Lower bounds from spin-reflection positivity for a 12-site piece of the triangular lattice in the attractive Hubbard model

The sites, with one orbital each, lie on a triangular grid:

 1   2   3   4
   5   6       7
     8   9  10  11
      12

The 19 nearest-neighbour bonds are 1–2–3–4, 5–6, 8–9–10–11, 1–5, 2–5, 2–6, 3–6, 4–7, 5–8, 6–8, 6–9, 7–10, 7–11, 8–12 and 9–12. The Hamiltonian is H = −t Σ hᵢⱼ + U Σ nᵢ↑nᵢ↓, where hᵢⱼ = Σσ (c†ᵢσ cⱼσ + h.c.) hops along a bond. Here t = 1 and U = −3, so energies are in units of t.

E(N) is the lowest energy of this finite lattice model with N electrons. We certify E(14) and its even neighbours.

Bounds are rounded outwards (lower ones down, upper ones up), unless marked ≈. Differences and percentages come from the printed numbers, and errors marked < are rounded up.

Every multiplet of 14 electrons has a state with seven of each spin. Its amplitudes form a 792×792 matrix W, indexed by the up and down occupations a and b. H acts as L(W) = TW + WT + D∘W, where T is the one-body operator for seven spinless fermions, ∘ multiplies entries and D(a, b) = −3a·b. So D is minus a Gram matrix.

Replacing a Hermitian W by |W| can't raise that term and changes no other, so some lowest state has W₀ ⪰ 0 (Lieb). If W ≻ 0 and L(W) ⪰ eW, then E(14) tr(W₀W) = tr(W₀L(W)) ≥ e tr(W₀W). This matrix form of Barta's bound needs only 792×792 factorizations for 627,264 amplitudes. The one-electron levels are −3.6332, −2.3087, −1.9070, −1.0166, −0.1772, 0.1579, 0.5854, 1.2192, 1.3694, 1.6669, 1.8174 and 2.2264. W = 1 has L(W) = 2T − 21, so the lowest seven give e ≈ 2×(−8.2994) − 21 = −37.5988. The best determinant found gives −29.71692 and a converged Lanczos vector −30.92341. Errors below are measured from the latter, as shares of the correlation energy between the two, 1.20649.

The matrix exp(−βT) is a number-projected BCS state, and multiplying its entries by exp(−gD), a Gutzwiller factor, keeps it positive. With tr W² = 1 and δ = 10⁻⁷ added to the diagonal, the largest e and the Rayleigh quotient bracket E(14) (a dash is below −100):

β | g = 0 | g = 0.05 | g = 0.1 | g = 0.2 | g = 0.3
0.3 | [−33.0, −28.5] | [−33.4, −28.0] | [−33.8, −27.4] | [−34.5, −26.2] | [−35.2, −25.0]
0.5 | [−48, −29.7] | [−32.2, −29.6] | [−32.6, −29.2] | [−33.4, −28.1] | [−34.1, −26.8]
0.7 | [–, −30.00] | [−39.2, −30.15] | [−31.81, −30.04] | [−32.6, −29.2] | [−33.4, −27.9]
1.5 | [–, −29.7] | [−71, −30.30] | [−40.8, −30.62] | [−32.4, −30.52] | [−32.4, −29.6]
3 | [–, −29.3] | [−82, −30.01] | [−53, −30.45] | [−46, −30.62] | [−44, −29.98]
10 | [–, −29.1] | [–, −29.8] | [–, −30.32] | [–, −30.54] | [–, −29.96]

The best lower bound here, at β = 0.7 and g = 0.1, errs by 73%, and the best upper bound, at β = 1.5 and g = 0.1, by 25%. The latter state's own lower bound is worse than that of W = 1. Lanczos vectors grown from W = 1 needn't be positive, so δ is tuned for their lower bounds.

steps | least eigenvalue of W | δ | E(14) ≥ | error | E(14) ≤ | error
4 | −0.03 | 0.1 | −34.19 | 271% | −29.189 | 144%
8 | −0.008 | 0.03 | −32.22 | 107% | −30.558 | 30%
12 | −0.004 | 0.1 | −33.92 | 248% | −30.868 | 4.6%
16 | −0.001 | 0.01 | −32.84 | 159% | −30.9183 | 0.42%
24 | −6×10⁻⁵ | 3×10⁻⁴ | −31.08 | 13% | −30.92335 | 0.0050%
32 | 2×10⁻⁶ | 3×10⁻⁵ | −30.952 | 2.4% | −30.92341 | <0.0009%

After 106 Lanczos steps, W's eigenvalues begin 0.818, 0.270, 0.198, 0.187 and 0.170. With δ = 10⁻⁹ it proves −30.92342 ≤ E(14) ≤ −30.92341, in 3.5 s. Other sectors go the same way.

N | size of W | free electrons | E(N) ≥ | E(N) ≤ | E(N) − E(N − 2)
8 | 495 | −17.7310 | −23.1185 | −23.1184 | –
10 | 792 | −18.0854 | −26.1528 | −26.1527 | [−3.0344, −3.0342]
12 | 924 | −17.7696 | −28.7114 | −28.7113 | [−2.5587, −2.5585]
14 | 792 | −16.5988 | −30.9235 | −30.9234 | [−2.2122, −2.2120]
16 | 495 | −14.1604 | −32.4114 | −32.4113 | [−1.4880, −1.4878]
18 | 220 | −11.4216 | −33.6765 | −33.6764 | [−1.2652, −1.2650]

So at N = 14 the next pair costs 0.7240 to 0.7244 more than the last, against 1.2676 for free electrons.